Certifying the spin gap of a 12-site piece of the triangular lattice in the Hubbard model

The sites, with one orbital each, lie on a triangular grid:

 1   2       3   4   5
   6   7   8       9  10
        11  12

The 17 nearest-neighbour bonds are 1–2, 3–4–5, 6–7–8, 9–10, 11–12, 1–6, 2–6, 2–7, 3–8, 4–9, 5–9, 5–10, 7–11, 8–11 and 8–12. The Hamiltonian is H = −t Σ hᵢⱼ + Σ εᵢnᵢ + U Σ nᵢ↑nᵢ↓, where hᵢⱼ = Σσ (c†ᵢσ cⱼσ + h.c.) hops along a bond. Here t = 1 and U = 1, so energies are in units of t. The site energy εᵢ is 3 on site 3, and 0 elsewhere.

For 12 electrons in this finite lattice model, E(S) is the lowest energy with total spin S. Which spin lies lowest, and by how much?

Bounds are rounded outwards (lower ones down, upper ones up). Gaps and ratios come from the rounded numbers.

The one-electron levels are −3.0296, −2.5977, −2.0333, −0.1855, 0, 0.7719, 1 (three times), 1.4610, 1.9640 and 3.6492, so 12 free electrons close a shell below a gap of 0.2281. The table has the first four of the seven possible spins.

S | multiplets | free electrons | E(S) ≤ (Lanczos vector)
0 | 226,512 | −14.15 | −10.9931
1 | 382,239 | −13.92 | −10.9984
2 | 196,625 | −12.92 | −10.2903
3 | 44,044 | −11.73 | −9.3999

The trial states suggest Δ = E(0) − E(1) ≈ 0.0053, but a positive lower bound on Δ needs a lower bound on E(0) above −10.9984. We minimize ⟨H⟩ over moments for which ⟨A†B⟩ is a positive semidefinite matrix, and verify the dual solution in interval arithmetic. The sector enters as ⟨A†Z⟩ = 0 for Z = Σnᵢ − 12 and the total Sᶻ − S and S⁺, which annihilate a multiplet's top state. Moments are averaged over the four permutations of the sites that preserve H. Rung 0 draws A and B from 1, cᵢσ, nᵢ, nᵢ↑nᵢ↓, cᵢ↑cᵢ↓ and the spins Sᵢ, and each later rung adds a family, all together with adjoints, spin-rotated images and i ↔ j.

rung | added | moments | seconds | E(0) ≥ | E(1) ≥ | Δ ≥ | Δ ≤
0 | – | 347 and 635 | 0.4 | −13.0579 | −13.0579 | −2.0595 | 2.0648
1 | nᵢ↓cᵢ↑ on the 12 sites | 486 and 913 | 0.7 | −11.5972 | −11.3018 | −0.5988 | 0.3087
2 | Sᶻᵢcⱼ↑ + S⁻ᵢcⱼ↓ on the 17 bonds | 1138 and 2284 | 8.3 | −11.1520 | −11.0936 | −0.1536 | 0.1005
3 | Sᶻᵢcₖ↑ + S⁻ᵢcₖ↓ on the 13 pairs i, k two bonds apart | 2010 and 4223 | 28 | −11.1187 | −11.0646 | −0.1203 | 0.0715

No rung proves Δ > 0: the last leaves 0.1256 between the bounds on E(0), which is 24 times the expected gap. The differences of each rung's two lower bounds, −0.2954, −0.0584 and −0.0541 from rung 1 on, are only estimates, and rungs 1, 2 and 3 have the sign opposite to the trial states'.

Fixing Sᶻ = 0 alone could never prove this order, since the triplet has such a component too. At rung 1 the bound with no condition on the spin is −11.5972, against −11.5972 for S = 0.

Some uncertified moments at rung 3, beside the symmetry-averaged trial states', are:

moment | S = 0, optimum | S = 0, trial | S = 1, optimum | S = 1, trial
⟨Sᶻ₁⟩ | 0.000 | 0.000 | 0.010 | 0.005
⟨Sᶻ₂⟩ | 0.000 | 0.000 | 0.119 | 0.0005
⟨Sᶻ₃⟩ | 0.000 | 0.000 | 0.034 | 0.035
⟨Sᶻ₄⟩ | 0.000 | 0.000 | 0.0003 | −0.004
⟨Sᶻ₅⟩ | 0.000 | 0.000 | 0.134 | 0.266
⟨Sᶻ₇⟩ | 0.000 | 0.000 | −0.005 | −0.005
⟨Sᶻ₈⟩ | 0.000 | 0.000 | 0.222 | 0.237
⟨Sᶻ₁₀⟩ | 0.000 | 0.000 | 0.047 | 0.026
⟨h₁₂⟩ | 0.991 | 1.036 | 0.996 | 1.008
⟨h₂₆⟩ | 0.884 | 0.273 | 0.853 | 1.329
⟨h₂₇⟩ | 0.802 | 0.805 | 0.801 | 0.797
⟨h₃₄⟩ | 0.919 | 0.890 | 0.904 | 0.897
⟨h₃₈⟩ | 0.815 | 0.767 | 0.776 | 0.762
⟨h₄₅⟩ | 0.820 | 0.823 | 0.825 | 0.836
⟨h₅₉⟩ | 0.860 | 1.320 | 0.784 | 0.265
⟨h₅,₁₀⟩ | 0.991 | 1.001 | 1.005 | 1.023
electrons per orbital at 0.0000 | 1.958 | 1.970 | 1.946 | 1.967
electrons per orbital at 0.7719 | 1.043 | 0.966 | 0.968 | 0.974
electrons per orbital at 1.0000 | 0.335 | 0.357 | 0.367 | 0.355
electrons per orbital at 1.4610 | 0.026 | 0.021 | 0.026 | 0.020

For other values of U the first rungs give these lower bounds on Δ.

U | E(1) ≤ | E(0) ≤ | difference | rung 1 | rung 2
−8 | −47.502 | −52.511 | −5.009 | −6.406 | −6.046
−2 | −21.021 | −22.009 | −0.988 | −1.702 | −1.412
2 | −8.436 | −8.442 | −0.006 | −1.282 | −0.401
4 | −4.606 | −4.708 | −0.102 | −2.341 | −0.862
8 | −1.286 | −1.450 | −0.164 | −2.459 | −0.689
16 | 0.755 | 0.657 | −0.098 | −1.697 | −0.357